Exactly solvable pieces for the mixed-spin (3/2, 1/2) Heisenberg model on the bond-decorated dice lattice, J = (−2/3, 1)

Spins 3/2 (A sites) and 1/2 (B and C sites) sit on the infinite dice lattice with an extra site on every bond. Its 2D cell has nine sites (A, B1, B2, C1 to C6), and C1(1,0) is C1 shifted by (1,0) cells. Each cell's twelve bonds form two symmetry classes:
class 1, J₁ = −2/3: B1–C1, B1–C2, B1–C3, B2–C4, B2–C5, B2–C6 (making three-arm stars)
class 2, J₂ = 1: A–C1(1,0), A–C2, A–C3(0,1), A–C4, A–C5(1,−1), A–C6(1,0) (making six-arm stars)
H = Σ J Sᵢ·Sⱼ counts each bond once, with ħ = 1. Bound the ground-state energy per site, e.

Decimal bounds are rounded outwards (lower ones down, upper ones up). Gaps and percentages come from the printed numbers.

Let cₖ be the mean of ⟨S·S⟩ over class k. The classes have 2/3 and 2/3 bonds per site, so e = −(4/9)c₁ + (2/3)c₂. An operator inequality on a small piece, averaged over its symmetry copies, constrains c₁ and c₂ in any state. Minimizing e under such constraints gives a lower bound. A piece's sites are numbered as listed, and a sum of spins shares its letter with its quantum number.

Single bonds allow −3/4 ≤ c₁ ≤ 1/4 for spins 1/2 and 1/2 and −5/4 ≤ c₂ ≤ 3/4 for spins 1/2 and 3/2, so e ≥ −17/18, with the optimum c = (1/4, −5/4).

Stars.
(a) On the six-arm star {A, C2, C4, C1(1,0), C3(0,1), C6(1,0), C5(1,−1)}, K = S₂+…+S₇ and T = S₁+K give S₁·K = (1/2)T(T+1) − (1/2)K(K+1) − 15/8, with minimum −6 at (K, T) = (3, 3/2) (next −9/2 at (2, 1/2), then −7/2 at (3, 5/2)). Its six bonds of class 2 give 6c₂ ≥ −6, which the last optimum's −15/2 violates.
By c₁ ≤ 1/4 and (a), e = (4/9)(−c₁) + (1/9)(6c₂) ≥ −1/9 − 2/3 = −7/9, now at c = (1/4, −1).

Trial states give upper bounds.
Put B1, B2, C1, C2, C3, C4, C5 and C6 down and A up in every cell. Then 0 of 6 and 6 of 6 bonds are antiparallel, so c = (1/4, −3/4) and e ≤ −11/18 < −0.6111.
On each antiparallel bond, with i up and j down, now apply exp(−2iθ SˣᵢSʸⱼ), and write s = sin θ, u = cos θ. These gates commute, and a partner of spin S shortens a site's mean spin by u^(2S). Summing 2S over a site's partners gives m = 6 (A), 0 (B1, B2) and 3 (C1, C2, C3, C4, C5, C6). With g = uᵐ⁻¹, a gated bond's ⟨S·S⟩ is multiplied by gᵢgⱼ + s(gᵢ + gⱼ), and any other's by u^(2S) for each partner that its ends don't share:
  c₁ = (1/4)u³
  c₂ = −(3/4)u⁷ − (3/4)su² − (3/4)su⁵
At s = 0.22, c ≈ (0.2321, −0.9332) and e ≤ −0.7252.
Or isolate the six-arm star {A, C2, C4, C1(1,0), C3(0,1), C6(1,0), C5(1,−1)}, repeated in every cell, and leave the other two spins unpolarized. Rotation-averaged ground states make all other bonds vanish. On {A, C2, C4, C1(1,0), C3(0,1), C6(1,0), C5(1,−1)}, the levels are those of (a). So e ≤ (−6)/9 = −2/3 < −0.6666.

Each row keeps the pieces above it, except in the last column. Gaps run from the exact fractions above to the −0.7252 of the gated state, relative to its magnitude.
pieces added | inequalities kept for these pieces (the strongest for each left side) | e ≥ | gap | e ≥ from these and single bonds
single bonds | 4 | −0.9445 | 30% | −0.9445
stars | 3 | −0.7778 | 7.3% | −0.7778
Of the inequalities kept in all rows together, two aren't printed above, as no bound in the table needs them.

So −0.7778 ≤ e ≤ −0.7252. The gated state leaves slack 0.0179 in c₁ ≤ 1/4 and 0.4008 in (a). Multiplied by 4/9 and 1/9, that is 15% and 85% of the gap of 0.0526. With e ≤ −0.7252, the inequalities above force c₁ ≥ 0.131; −1.000 ≤ c₂ ≤ −0.921. Separable pairs have c₂ ≥ −3/4, so there are entangled bonds in class 2.